Consistent marginals for the spin-(½, 1) XXZ asymmetric sawtooth chain with a Dzyaloshinskii–Moriya term

Each cell n ∈ ℤ has spins aₙ and bₙ of lengths ½ and 1 (ħ = 1), and

H = Σₙ [−(aˣₙbˣₙ + aʸₙbʸₙ) + 0.5 (aᶻₙbᶻₙ + aˣₙaˣₙ₊₁ + aʸₙaʸₙ₊₁) + bˣₙaˣₙ₊₁ + bʸₙaʸₙ₊₁ − 0.5 bᶻₙaᶻₙ₊₁ − 0.25 aᶻₙaᶻₙ₊₁ + aᶻₙbˣₙ − aˣₙbᶻₙ].

Bound the ground-state energy per cell, e, by requiring a cluster's density matrix to look translation invariant.

Gaps and percentages come from the printed, rounded numbers, unless stated otherwise.

On the consecutive sites b₁, a₂, b₂, a₃ (written b₁…a₃), sharing each term equally among its copies gives

K = −(aˣ₂bˣ₂ + aʸ₂bʸ₂) + (1/2) (aᶻ₂bᶻ₂ + bˣ₁aˣ₂ + bʸ₁aʸ₂ + bˣ₂aˣ₃ + bʸ₂aʸ₃ + aˣ₂aˣ₃ + aʸ₂aʸ₃) − (1/4) (bᶻ₁aᶻ₂ + bᶻ₂aᶻ₃ + aᶻ₂aᶻ₃) + aᶻ₂bˣ₂ − aˣ₂bᶻ₂,

whose translates add up to H. The lowest of the 36 levels of K is −1.517205. So e ≥ −1.5173 (bounds are verified and rounded outwards). Averaged over translations, the true state has the same reduced density matrix (marginal) on b₁a₂ and b₂a₃, and minimizing ⟨K⟩ under that condition raises the bound to −1.4803. To see what matters, each row below requires one more operator to have the same mean on all its copies in the cluster. Each was picked for its gain and simplicity, from up to 13 tried at that step.

operator | copies' means in the previous optimal density matrix | e ≥ | part of the full gain so far | lost if only this row is dropped (from unrounded values)
(bᶻₙ)² | 0.34, 0.57 | −1.5056 | 32% | 2%
bˣₙaˣₙ₊₁ + bʸₙaʸₙ₊₁ | −0.42, −0.55 | −1.4936 | 64% | 31%
bᶻₙaˣₙ₊₁ | −0.123, −0.203 | −1.4853 | 86% | 15%
bˣₙaᶻₙ₊₁ | 0.17, 0.08 | −1.4806 | 99% | 13%

The multipliers of these conditions add terms that cancel between translates. Rounded, they give the certificate

K′ = −(aˣ₂bˣ₂ + aʸ₂bʸ₂) + 0.5 aᶻ₂bᶻ₂ + 0.7 (bˣ₁aˣ₂ + bʸ₁aʸ₂) + 0.3 (bˣ₂aˣ₃ + bʸ₂aʸ₃) − 0.25 bᶻ₁aᶻ₂ − 0.25 bᶻ₂aᶻ₃ + 0.5 (aˣ₂aˣ₃ + aʸ₂aʸ₃) − 0.25 aᶻ₂aᶻ₃ + aᶻ₂bˣ₂ − aˣ₂bᶻ₂ − 0.1 (bᶻ₁)² + 0.1 (bᶻ₂)² + 0.2 bᶻ₁aˣ₂ − 0.2 bᶻ₂aˣ₃ + 0.1 bˣ₁aᶻ₂ − 0.1 bˣ₂aᶻ₃.

The lowest of the 36 levels of K′ is −1.4820. So e ≥ −1.4820. The last row's −1.4806 uses the multipliers before rounding, and the full −1.4803 uses all the conditions, in separate certificates.

Matrix-product states of bond dimension χ give e ≤ −1.4435 (χ = 2), −1.4451 (χ = 4) and −1.4452 (χ = 8 to 32). The best product state found has −1.3917, so the correlation energy is about 0.0535. The table's three lower bounds impose no condition, equal means for the terms of H, and equal marginals. The gap from the third to −1.4452 is given relative to the correlation energy.

best cluster tried of each length | states | no condition | terms of H | marginals | gap | time
a₁b₁a₂ | 12 | −1.618 | −1.618 | −1.618 | 323% | 0.2 s
b₁…a₃ | 36 | −1.5173 | −1.511 | −1.4803 | 66% | 0.02 s
b₁…b₃ | 108 | −1.476 | −1.468 | −1.4539 | 16% | 0.1 s
a₁…b₃ | 216 | −1.468 | −1.4540 | −1.4493 | 7.7% | 0.7 s

Hence −1.4493 ≤ e ≤ −1.4452. The lower bound comes from the marginals on a₁…b₃, by a separate certificate that is not printed. On a₁…b₃, operators outside H close 53% of the gap left at −1.4540.

uncertified mean (a selection) | optimum on 4 spins | on 6 | trial state
aˣₙbˣₙ + aʸₙbʸₙ | 0.570 | 0.519 | 0.510
aᶻₙbᶻₙ | −0.183 | −0.167 | −0.166
bˣₙaˣₙ₊₁ + bʸₙaʸₙ₊₁ | −0.465 | −0.433 | −0.426
bᶻₙaᶻₙ₊₁ | 0.026 | 0.051 | 0.056
aˣₙaˣₙ₊₁ + aʸₙaʸₙ₊₁ | −0.248 | −0.221 | −0.216
aᶻₙaᶻₙ₊₁ | −0.055 | −0.047 | −0.047
aᶻₙbˣₙ − aˣₙbᶻₙ | −0.230 | −0.290 | −0.302
(bᶻₙ)² | 0.540 | 0.581 | 0.587

The optimum has entropy under 0.01 bits on b₁…a₃ but 1.51 on b₁a₂, a drop that no translation-invariant state can have. On a₁…b₃ the drop is 0.22 bits.

With coefficient g on O = aᶻₙbˣₙ − aˣₙbᶻₙ, equal marginals within b₁…b₃ and freshly optimized trial states with χ ≤ 16 give:

g | e ≥ | e ≤ | product state | gap | ⟨O⟩ at the optimum | in the trial state
0.25 | −1.336 | −1.302 | −1.148 | 22% | −0.050 | −0.070
0.5 | −1.356 | −1.329 | −1.208 | 22% | −0.114 | −0.153
1 | −1.4539 | −1.4452 | −1.3917 | 16% | −0.279 | −0.302
1.5 | −1.6279 | −1.6250 | −1.6109 | 21% | −0.407 | −0.411
2 | −1.8520 | −1.8508 | −1.8437 | 17% | −0.485 | −0.488